Is there a gap in a four-state chain with the moves 01 ↔ 32 and 03 ↔ 30?

Each site of an infinite chain has the states |0⟩, |1⟩, |2⟩, |3⟩, and H = Σhᵢ, where hᵢ acts on 2 consecutive sites as P₁ + P₂ + 2P₃, with orthogonal projectors on
P₁: |01⟩ − 3|32⟩
P₂: |03⟩ − 2|30⟩
P₃: the span of |20⟩, |31⟩
Bound Δ, the infimum of the positive spectrum over all finite defects and domain walls between zero-energy states.

All bounds are rounded outwards (lower ones down, upper ones up). The percentage width comes from the printed bounds.

The moves conserve the counts N(1) + N(2) and N(1) + N(3). Up to period 3, the repeating patterns on which no term acts are 0, 1, 2, 3, 12, 021, 112 and 122.

Upper bounds. H maps a finite defect in such patterns only to other shapes and positions of it, and any positive level among these is at least Δ (z is the Bloch phase per step, tried at ±1). A search of hundreds of defects for low levels gave these examples:
- …000 3 000… only hops, in steps of 1. On it 5H = 5 − 2z − 2z⁻¹. At z = 1 this is 1/5.
- …111 01 000… and …111 32 000… form a closed class, which stays in place. On it 10H = [[1,−3], [−3,29]]. Here the lowest level is (15 − √205)/10 ≤ 0.06822.
- …111 010 111…, …111 320 111…, …111 0132 111… and …111 3232 111… form a closed class, which stays in place. On it 10H = [[2,−3,−3,0], [−3,30,0,−3], [−3,0,10,−3], [0,−3,−3,18]]. Here the lowest level is at most 0.06330, a root of 25x³ − 125x² + 150x − 9.
- …111 010 333… reaches more than 1000 shapes. Keeping 3, 10, 40, 200, 1000 of them, always adding the narrowest neighbour (widths up to 4, 7, 22, 102, 502), and minimizing ⟨H²⟩/⟨H⟩, which ignores zero modes, gives Δ ≤ 0.449, 0.0609, 0.05372, 0.05372, 0.05372.

On 3 sites, h₁+h₂ splits the strings on which it acts into connected classes:
001 032 302: [[1,−3,0], [−3,11,−4], [0,−4,8]]/10, characteristic polynomial x(50x² − 100x + 41), eigenvalues 0, (10 − 3√2)/10, (10 + 3√2)/10
003 030 300 (and 1 more with this spectrum): [[1,−2,0], [−2,5,−2], [0,−2,4]]/5, eigenvalues 0, 3/5, 7/5
010 320: [[1,−3], [−3,29]]/10, characteristic polynomial 5x² − 15x + 1, eigenvalues (15 − √205)/10, (15 + √205)/10
011 321 (and 4 more with this spectrum): [[1,−3], [−3,9]]/10, eigenvalues 0, 1
020 (and 11 more with this spectrum): 2
031 301 332: [[22,−4,0], [−4,9,−3], [0,−3,9]]/10, characteristic polynomial 25x³ − 100x² + 113x − 36, eigenvalues 0.548, 1.13, 2.32
201 232: [[21,−3], [−3,9]]/10, characteristic polynomial 5x² − 15x + 9, eigenvalues (15 − 3√5)/10, (15 + 3√5)/10
203 230: [[11,−2], [−2,4]]/5, characteristic polynomial 5x² − 15x + 8, eigenvalues (15 − √65)/10, (15 + √65)/10

Lower bounds. Let εₘ be the least nonzero level of m consecutive terms with open ends. Terms more than 1 apart commute, so their products are ≥ 0, and ‖h‖ ≤ 2. Squaring the block and adding its translates, as Knabe did, then gives Δ ≥ (mεₘ − 2)/(m − 1), which no length below makes positive. More flexibly, a semidefinite program makes Σᵢⱼhᵢhⱼ/(m − |i − j|) − γΣhᵢ/m + Y⊗1 − 1⊗Y ≥ 0 on the block, where Y acts on the excited states of m − 1 terms, within each class of strings that they connect. Over all translates Y cancels and only distant products are missing, so H² ≥ γH and Δ ≥ γ.
m | largest matrix | εₘ ≥ | in the class of | unknowns in Y | γ | seconds
2 | 3 | 0.0682 | 010 | 4 | fails (≈ −0.36) | 0.03
3 | 6 | 0.0580 | 0103 | 41 | none | 0.1
4 | 10 | 0.0549 | 01033 | 279 | 0.0499 | 2
5 | 20 | 0.0540 | 010333 | 1620 | 0.05349 | 10

What mattered at m = 5. Each version of that inequality is limited by a worst block state (uncertified), whose products at distance 0, 1, … add up to about the best γ, in units of its energy. With Y = 0 it has 30, 28, 15, 19, 8% of its energy on successive terms (averaged over degenerate states), whereas Y forces equal shares.
version | % of its energy in the leading parts of h | products by distance | γ
Y = 0 | P₁: 64, P₃: 36 | 1.357, −1.607, ≈0, ≈0, ≈0 | none
no products beyond distance 1 | P₁: 53, P₃: 31, P₂: 16 | 1.312, −1.442 | none
full | P₁: 58, P₃: 35, P₂: 7 | 1.3448, −1.3646, 0.0703, 0.0029, 0.0001 | 0.05349

So 0.05349 ≤ Δ ≤ 0.05372, a width of 0.43% of the upper bound.